Quantum Max Cut on a ring of 15

On 15 qubits, hᵢⱼ = (1 − SWAPᵢⱼ)/2 projects on a singlet. Bound the top eigenvalue λ of Σ hᵢⱼ over the 15 edges 1–2, 1–15, 2–3, 3–4, 4–5, 5–6, 6–7, 7–8, 8–9, 9–10, 10–11, 11–12, 12–13, 13–14, 14–15.

Bounds are rounded outwards (lower ones down, upper ones up). Percentages come from the printed bounds, and the share of λ that the matching achieves is rounded down.

Any state's score bounds λ from below. A maximum cut, {1,3,5,7,9,11,13,15} | {2,4,6,8,10,12,14}, misses 1–15, and scores 14/2 as a product state. Singlets on the matching 1–15, 3–4, 5–6, 7–8, 9–10, 11–12, 13–14 leave 1/4 on the other edges, and score 7 + 8/4 = 9.

From above, a star of d edges has Σh ≤ (d+1)/2, so the positive parts of 2⟨h⟩ − 1 form a fractional matching. Its dual, yᵢ + yⱼ ≥ 1 with y = 1/2 on every vertex, gives λ ≤ (15 + 7.5)/2 = 11.25.

Squares of Hermitian operators are nonnegative, and expand by h² = h and {hᵢⱼ, hᵢₖ} = (hᵢⱼ + hᵢₖ − hⱼₖ)/2. Images are under the 30 symmetries generated by (2 15)(3 14)(4 13)(5 12)(6 11)(7 10)(8 9) and (1 2 3 4 5 6 7 8 9 10 11 12 13 14 15).
  (3 − 2(h₁,₂ + h₁,₁₅))² = 9 − 6(h₁,₂ + h₁,₁₅) − 2h₂,₁₅, weight 1, 15 images
The weighted sum is ≥ 0, with constant 15×9 = 135. Dropping non-edges, each coefficient of −h should reach 12:
  15 edges like 1–2: 2×6 = 12
So λ ≤ 135/12 = 11.25.

Diagonalization certifies 10.2836 ≤ λ ≤ 10.2837. Measured from the lower end, the stars are 9.4% off and these squares 9.4%. At level k of a hierarchy, a semidefinite program finds the best sum of squares of degree-k polynomials in Paulis or swaps:
  Pauli level 1 (7 moments): λ ≤ 14.7542, 43% off
  swap level 1 (175 moments, 0.1 s): λ ≤ 10.6524, 3.6% off
  Pauli level 2 (175 moments, 0.3 s): λ ≤ 10.4331, 1.5% off
  swap level 1 plus products of two edges (387 moments, 0.3 s): λ ≤ 10.3923, 1.1% off

Uncertified ⟨h⟩ at swap level 1 (in brackets, one of several top eigenstates, symmetrized), for one edge of each symmetry class: 0.71 (0.69) on 1–2. The relaxation puts 31.739 on the 105 pairs within {1…15}, where a total spin ≥ 1/2 allows (15 − 1)(15 + 3)/8 = 31.5. That constraint alone gives 10.6434, closing 2% of the gap.

Total spin 15/2 scores 0. For each lower total spin S, the top eigenvalue, and its bound from swap level 1 with ⟨hS²⟩ = S(S+1)⟨h⟩ imposed:
  S = 13/2, irrep [14,1], dimension 15 − 1 = 14: x/2 ≈ 1.978, where x⁴ − 7x³ + 14x² − 8x + 1 = 0; bound 2.213
  S = 11/2, irrep [13,2], dimension 105 − 15 = 90: 3.907; bound 4.418
  S = 9/2, irrep [12,3], dimension 455 − 105 = 350: 5.726; bound 6.452
  S = 7/2, irrep [11,4], dimension 1365 − 455 = 910: 7.360; bound 8.178
  S = 5/2, irrep [10,5], dimension 3003 − 1365 = 1638: 8.726; bound 9.465
  S = 3/2, irrep [9,6], dimension 5005 − 3003 = 2002: 9.732; bound 10.300
  S = 1/2, irrep [8,7], dimension 6435 − 5005 = 1430: 10.284; bound 10.640
Only S = 1/2 and 3/2 have bounds reaching λ.

By the printed squares alone, the matching achieves 9/11.25 ≥ 80.0% of λ. With an integral matching the star formula would read (15 + 7)/2 = 11, which the squares miss but diagonalization confirms.